Grand potential of free fermions on the kagome lattice at T = 1/4

The infinite kagome lattice has sites A, B and C in each cell (r₁,r₂). The bonds are A–B, A–B(−1,0), A–C, A–C(0,−1), B–C, B–C(1,−1) and their translates, where a bare letter means cell 0. Spinless fermions hop with the one-particle matrix h, whose elements are −1 on every bond, with site energies 1 on A and −1 on B, C measured from the chemical potential. With Boltzmann's constant 1, bound W = −1/6 − T ln 2 − Ω, where Ω is the grand potential per site.

Bounds are rounded outwards (lower ones down, upper ones up), and the gaps between them come from the printed numbers.

Over h's eigenvalues ε, Ω = ⟨ε⟩/2 − T⟨ln 2cosh(ε/2T)⟩. So W is the mean of g(x) = (1/4) ln cosh(2√x) over the spectrum of x = h². As a sum of T ln(1 + x/ν²) over Matsubara frequencies ν, g has derivatives of alternating sign. The largest absolute row sum of h is 5, so x ≤ 25.

Summing the squares in a row of hᵏ gives the diagonal of h²ᵏ.
At A, h²: 5×1² = 5; h⁴: 5² + 12×1² = 37; h⁶: 4×9² + 4×3² + 2×2² + 17×1² = 385; h⁸: 37² + 4×21² + 4×16² + 4×13² + 6×6² + 4×4² + 4×3² + 2×2² + 16×1² = 5173.
At B and C, h²: 5×1² = 5; h⁴: 5² + 2×3² + 10×1² = 53; h⁶: 13² + 2×11² + 2×9² + 2×5² + 6×3² + 2×2² + 12×1² = 697; h⁸: 53² + 2×41² + 4×21² + 2×18² + 2×17² + 2×16² + 2×10² + 2×7² + 6×6² + 2×4² + 2×3² + 2×2² + 16×1² = 10261.

For k = 0, 1, …, the moments mₖ = ⟨xᵏ⟩ begin 1, 5, 143/3, 593, 8565, 403555/3, 6658835/3, 37805717. The means of (25 − x)xᵏ begin 20, 232/3, 1796/3, 6260, 238820/3, 3430040/3.

A Gauss, Radau or Lobatto rule replaces the spectrum by a few weighted nodes with the same moments up to order K, fixing none, one or both ends of x's range as nodes. The others are the roots of a polynomial that is orthogonal under the weight which vanishes at those ends. The rule integrates a Hermite interpolant of g, whose remainder has one sign, so rules with a node at 0 give lower bounds and the others upper bounds.
K = 1: Lobatto gives (4/5) g(0) + (1/5) g(25), so W ≥ 0.465.
   Gauss gives g(5), so W ≤ 0.945.
K = 2: Radau gives (68/143) g(0) + (75/143) g(143/15), so W ≥ 0.718.
   Radau gives (300/317) g(58/15) + (17/317) g(25) ≈ 0.767 + 0.125, so W ≤ 0.892.
K = 3: Lobatto gives 0.4004 g(0) + 0.5788 g(449/58) + 0.02077 g(25) ≈ 0 + 0.705 + 0.048, so W ≥ 0.753.
   Gauss, from the roots of 51x² − 798x + 1559, gives 0.7550 g(2.288) + 0.2450 g(13.36) ≈ 0.441 + 0.405, so W ≤ 0.846.
K = 4: Radau, from the roots of 1559x² − 32757x + 127386, gives 0.2976 g(0) + 0.5734 g(5.152) + 0.1290 g(15.86) ≈ 0 + 0.5514 + 0.2345, so W ≥ 0.785.
   Radau, from the roots of 3371x² − 44383x + 70709, gives 0.6802 g(1.854) + 0.3109 g(11.31) + 0.008875 g(25) ≈ 0.346 + 0.469 + 0.021, so W ≤ 0.836.
K = 5: Lobatto, from the roots of 70709x² − 1354835x + 4764520, gives 0.2758 g(0) + 0.5616 g(4.641) + 0.1595 g(14.52) + 0.003109 g(25) ≈ 0 + 0.508 + 0.276 + 0.007, so W ≥ 0.791.
   Gauss, from the roots of 28435x³ − 712539x² + 4124022x − 3517706, gives 0.4949 g(1.028) + 0.4135 g(7.112) + 0.09163 g(16.92) ≈ 0.167 + 0.480 + 0.173, so W ≤ 0.820.

Gaps are relative to the last row's midpoint, W ≈ 0.807, and some odd K are skipped.
K | W ≥ | W ≤ | gap/W
6 | 0.798 | 0.816 | 2.2%
7 | 0.800 | 0.811 | 1.4%
8 | 0.8035 | 0.8101 | 0.82%
10 | 0.8059 | 0.8086 | 0.33%
12 | 0.8066 | 0.8078 | 0.15%
14 | 0.80690 | 0.80739 | 0.061%
16 | 0.80701 | 0.80723 | 0.027%
18 | 0.807061 | 0.807155 | 0.012%
20 | 0.807086 | 0.807129 | 0.0053%
These rules and 20 exact moments took 0.2 s. The high-temperature series begins 5/2 − 143/9 + 9488/45 − 77656/21 ≈ −3500, with growing terms. Over a range of T, K = 8 gives:
T | W ≥ | W ≤
1 | 0.479899 | 0.479903
1/2 | 0.67267 | 0.67321
1/4 | 0.8035 | 0.8101
1/8 | 0.873 | 0.892
1/16 | 0.908 | 0.935

The derivatives of ½√x tanh(√x/2T) and of √x alternate too. At K = 20, the first gives the energy −1.12138 ≤ ⟨H − μN⟩ ≤ −1.12106 per site, hence for the entropy s = (⟨H − μN⟩ − Ω)/T, 0.1026 ≤ s ≤ 0.1041. The second gives −1.1366 ≤ Ω ≤ −1.1302 at T = 0.